A one-dimensional cluster A₃BC with contact forces

The real line holds three bosons A of mass 1, one particle B of mass 1 and one particle C of mass 1. H = Σpᵢ²/2mᵢ + Σgᵢⱼδ(xᵢ − xⱼ) over ten pairs (ħ = 1), where g(AA) = −4, g(AB) = −3, g(AC) = −2 and g(BC) = 0. Is A₃BC stable, and where is the bottom E of its spectrum?

Decimal bounds, including those on the margin of stability, are rounded outwards (lower ones down, upper ones up). Percentages come from the printed bounds.

A pair of reduced mass μ has the cusp exp(−κ|x|), with κ = −μg: κ(AA) = 4 × 1/2 = 2, κ(AB) = 3 × 1/2 = 3/2, κ(AC) = 2 × 1/2 = 1 and κ(BC) = 0 × 1/2 = 0. So A₂ is bound at −½ × 2 × 4 = −4, AB is bound at −½ × 3/2 × 3 = −9/4 and AC is bound at −½ × 1 × 2 = −1.

Hall–Post: the internal kinetic energy is the sum of the pairs' relative ones with weights (mᵢ + mⱼ)/5, and each weight divides that pair's energy. That gives E ≥ −3 × 4/(2/5) − 3 × (9/4)/(2/5) − 3 × 1/(2/5) = −435/8 = −54.3750.

Barta: E is at least the least Hψ/ψ of any positive ψ. The product ψ of the ten cusps cancels every δ, and decays in each gap at the rate a = Σκ of the pairs spanning it. With vᵢ = −∂ᵢ ln ψ/mᵢ, the ten orderings up to reflection have
ordering | a | v | Hψ/ψ = −Σ½mv² | probability
AAABC | 13/2, 9, 15/2, 3 | −13/2, −5/2, 3/2, 9/2, 3 | −40 | 39/320
AAACB | 13/2, 9, 15/2, 9/2 | −13/2, −5/2, 3/2, 3, 9/2 | −40 | 13/160
AABAC | 13/2, 9, 15/2, 3 | −13/2, −5/2, 3/2, 9/2, 3 | −40 | 39/320
AABCA | 13/2, 9, 15/2, 13/2 | −13/2, −5/2, 3/2, 1, 13/2 | −47 | 9/160
AACAB | 13/2, 9, 8, 9/2 | −13/2, −5/2, 1, 7/2, 9/2 | −41 | 39/512
AACBA | 13/2, 9, 8, 13/2 | −13/2, −5/2, 1, 3/2, 13/2 | −47 | 27/512
ABAAC | 13/2, 8, 15/2, 3 | −13/2, −3/2, 1/2, 9/2, 3 | −37 | 351/2560
ABACA | 13/2, 8, 15/2, 13/2 | −13/2, −3/2, 1/2, 1, 13/2 | −44 | 81/1280
ACAAB | 13/2, 15/2, 8, 9/2 | −13/2, −1, −1/2, 7/2, 9/2 | −38 | 117/1280
BAAAC | 9/2, 8, 15/2, 3 | −9/2, −7/2, 1/2, 9/2, 3 | −31 | 507/2560
The least value, in AABCA and AACBA, proves E ≥ −47. The probabilities go as 1/Πa, and averaging gives E ≤ −12389/320 ≤ −38.7156.

The v need not be a gradient. Squaring ∂ᵢ + mᵢvᵢ proves E ≥ −max Σ½mv² whenever the separation speeds of two neighbours, before and after their exchange, add up to at least −2g: 8 for AA, 6 for AB, 4 for AC and 0 for BC. The optimum rounds to this, with v reversed and negated in mirror images.
ordering | v | Σ½mv²
AAABC | −6.46, −2.46, 1.54, 4.31, 3.09 | 39.1395
AAACB | −6.46, −2.46, 1.54, 3.09, 4.31 | 39.1395
AABAC | −6.4, −2.4, 1, 4.23, 3.57 | 39.1789
AABCA | −6.14, −2.14, 1.5, 1.06, 5.72 | 39.1856
AACAB | −6.3, −2.3, 0.68, 3.13, 4.8 | 39.13965
AACBA | −6.11, −2.11, 1.01, 1.45, 5.78 | 39.1576
ABAAC | −6.3, −2.23, 0.37, 4.37, 3.79 | 39.1304
ABACA | −6.08, −1.84, 0.52, 1.4, 5.98 | 39.1714
ACAAB | −6.15, −1.67, −0.65, 3.35, 5.11 | 39.18425
BAAAC | −5.45, −3.52, 0.48, 4.48, 4 | 39.19685
In BAAAC, for instance, BA has 1.93 + 4.07 = 6 with ABAAC, AA has 2 × 4 = 8 and AC has −0.48 + 4.48 = 4 with BAACA. Hence E ≥ −39.19685.

For an upper bound, let the rate in a gap depend freely on the two groups that it separates: a = 6.3 for A–A₂BC, 4.9 for B–A₃C, 3.5 for C–A₃B, 8.9 for A₂–ABC, 8.2 for AB–A₂C, 7.8 for AC–A₂B and 7.6 for BC–A₃.
ordering | probability | v | Σ½mv² | contacts Σga
AAABC | 0.1224 | −6.3, −2.6, 1.3, 4.1, 3.5 | 38.60 | −25.2 − 35.6 − 22.8 = −83.6
AAACB | 0.0875 | −6.3, −2.6, 1.3, 2.7, 4.9 | 39.72 | −25.2 − 35.6 − 15.2 = −76
AABAC | 0.1193 | −6.3, −2.6, 1.1, 4.3, 3.5 | 39.20 | −25.2 − 26.7 − 23.4 − 7 = −82.3
AABCA | 0.0663 | −6.3, −2.6, 1.1, 1.5, 6.3 | 44.80 | −25.2 − 26.7 − 12.6 = −64.5
AACAB | 0.0811 | −6.3, −2.6, 0.7, 3.3, 4.9 | 40.92 | −25.2 − 17.8 − 16.4 − 14.7 = −74.1
AACBA | 0.0630 | −6.3, −2.6, 0.7, 1.9, 6.3 | 45.12 | −25.2 − 17.8 − 18.9 = −61.9
ABAAC | 0.1295 | −6.3, −1.9, 0.4, 4.3, 3.5 | 37.10 | −18.9 − 24.6 − 31.2 − 7 = −81.7
ABACA | 0.0719 | −6.3, −1.9, 0.4, 1.5, 6.3 | 42.70 | −18.9 − 24.6 − 15.6 − 12.6 = −71.7
ACAAB | 0.0925 | −6.3, −1.5, −0.4, 3.3, 4.9 | 38.50 | −12.6 − 15.6 − 32.8 − 14.7 = −75.7
BAAAC | 0.1665 | −4.9, −3.3, 0.4, 4.3, 3.5 | 32.90 | −14.7 − 32.8 − 31.2 − 7 = −85.7
The unrounded entries give E ≤ −38.9708, and sums of 3, 8 and 24 such functions, with identical particles told apart and then symmetrized, give −39.0203, −39.0413 and −39.0491 (1.7 s).

Against E ≤ −39.0491, relative gaps are 39% for Hall–Post, 20% for Barta and 0.29% for the unrounded v, whose bound is −39.1626 (10 ms). Uncertified, the optimum's multipliers (and the trial state) give probability 0.142 (0.156) to BAAAC, 0.123 (0.127) to ABAAC and 0.126 (0.124) to AAABC, the trial state's three likeliest orderings, while ⟨δ⟩ is 3.26 (3.25) for AA, 2.83 (2.83) for AB, 2.29 (2.27) for AC and 1.79 (1.85) for BC.

The same bound on the fragments gives thresholds of at least −30.8838 for C + A₃B, at least −23.5938 for B + A₃C, −16 for BC + A₃, at least −15.1814 for A + A₂BC, at least −12.2123 for AC + A₂B, at least −9.7827 for AB + A₂C and at least −7.4525 for A₂ + ABC. So A₃BC is stable, by at least 8.1653, or about 21% of |E|.